Weighted Anderson clusters for a spin-(1, 5/2, ½, ½) Heisenberg strip with four sites and one hexagon per cell

Each cell n ∈ ℤ has spins aₙ, bₙ, cₙ and dₙ of lengths 1, 5/2, ½ and ½ (ħ = 1), and

H = Σₙ [aₙ·bₙ + 0.5 (aₙ·cₙ + dₙ·bₙ₊₁) + bₙ·aₙ₊₁ + cₙ·dₙ].

Bound the ground-state energy per cell, e, by sharing each coupling among its copies in a finite cluster, equally and then optimally.

Gaps and percentage ranges come from the printed, rounded bounds, and the ranges are rounded outwards (lower ends down, upper ends up).

If the translates of K add up to H, then e is at least K's lowest level. All bounds are verified and rounded outwards. On the consecutive sites a₁, b₁, c₁, d₁, a₂, b₂ (written a₁…b₂), equal shares give

K = (1/2) (a₁·b₁ + a₂·b₂ + a₁·c₁ + d₁·b₂) + b₁·a₂ + c₁·d₁.

The lowest sectors of K begin at −5.960 for total spin 1 (26 multiplets), −6.788 for 2 (34), −7.641 for 3 (35) and −6.366 for 4 (31). So e ≥ −7.641.

The lowest multiplet has ⟨a₁·b₁⟩ = −3.28 and ⟨a₂·b₂⟩ = −2.58. To first order, moving part of a positive coupling to a copy with a higher mean raises the level. Optimizing and rounding gives

K = 0.1 a₁·b₁ + 0.9 a₂·b₂ + 0.5 a₁·c₁ + 0.5 d₁·b₂ + b₁·a₂ + c₁·d₁.

The lowest sectors of K begin at −6.492 for total spin 2, −7.513 for 3, −7.113 for 4 and −6.468 for 5. So e ≥ −7.513.

Matrix-product states of bond dimension χ give e ≤ −6.900 (χ = 2), −7.201 (χ = 4), −7.244 (χ = 8) and −7.248 (χ = 16 to 48). For 8 of the 14 clusters tried, picked by their results, the table has the lower bound with equal shares, that level's total spin, and the bound with optimized shares. A gap is the distance to −7.248 as a fraction of |e| ≈ 7.248.

cluster | spins | states | equal shares | total spin | gap | optimized | gap | time
b₁…c₂ | 6 | 864 | −7.397 | 9/2 | 2.1% | −7.397 | 2.1% | 0.01 s
c₁…a₃ | 7 | 864 | −8.389 | ½ | 16% | −8.280 | 14% | 0.03 s
b₁…d₂ | 7 | 1728 | −7.432 | 4 | 2.5% | −7.382 | 1.8% | 0.03 s
a₁…c₂ | 7 | 2592 | −7.607 | 7/2 | 5.0% | −7.397 | 2.1% | 0.09 s
d₁…b₃ | 7 | 2592 | −7.668 | 5/2 | 5.8% | −7.510 | 3.6% | 0.07 s
b₁…a₃ | 8 | 5184 | −7.611 | 3 | 5.0% | −7.379 | 1.8% | 0.1 s
c₁…c₃ | 9 | 10368 | −7.567 | 7/2 | 4.4% | −7.380 | 1.8% | 0.3 s
c₁…d₃ | 10 | 20736 | −7.604 | 3 | 4.9% | −7.364 | 1.6% | 0.9 s

So −7.364 ≤ e ≤ −7.248. The lower bound comes from the row c₁…d₃, whose shares are listed below. The cluster c₁…a₃, which cuts a₁·c₁, b₁·a₂ on the left and a₃·b₃, a₃·c₃, d₂·b₃ on the right, leaves an optimized gap of 1.032, which is 7.7 times the 0.134 of b₁…d₂, which cuts a₁·b₁, a₁·c₁, d₀·b₁ on the left and d₂·b₃, b₂·a₃ on the right.

On c₁…d₃, the rounded shares below, listed from left to right, prove e ≥ −7.364. At the optimum, some state of the lowest level gives all copies of a term one mean. The means are uncertified.

term | copies' means at equal shares | new shares | common mean at the optimum | trial state
aₙ·bₙ | −3.32, −2.60 | 0.03, 0.97 | −2.966 | −2.930
aₙ·cₙ | −0.53, −0.26 | −0.01, 0.51 | −0.473 | −0.454
dₙ·bₙ₊₁ | −1.42, −1.59 | 0.26, 0.24 | −1.423 | −1.402
bₙ·aₙ₊₁ | −3.20 | 1 | −2.985 | −2.926
cₙ·dₙ | −0.43, −0.37, −0.68 | 0.43, 0.4, 0.17 | −0.465 | −0.465

The classical energy is −6.125, so fluctuations deepen it by 18.3 to 20.3%. Linear spin-wave theory gives −7.2022, above [−7.364, −7.248].

With coupling J on aₙ·bₙ, bₙ·aₙ₊₁ and cₙ·dₙ, the cluster a₁…b₂ has these rounded best shares. The upper bounds use χ ≤ 16.

J | equal-share bound | shares of aₙ·bₙ | e ≥ | e ≤
0.25 | −2.851 | 0.09375, 0.15625 | −2.847 | −2.655
0.5 | −4.405 | 0.1, 0.4 | −4.375 | −4.140
1.5 | −10.971 | 0.25, 1.25 | −10.733 | −10.441
2 | −14.353 | 0, 2 | −13.993 | −13.682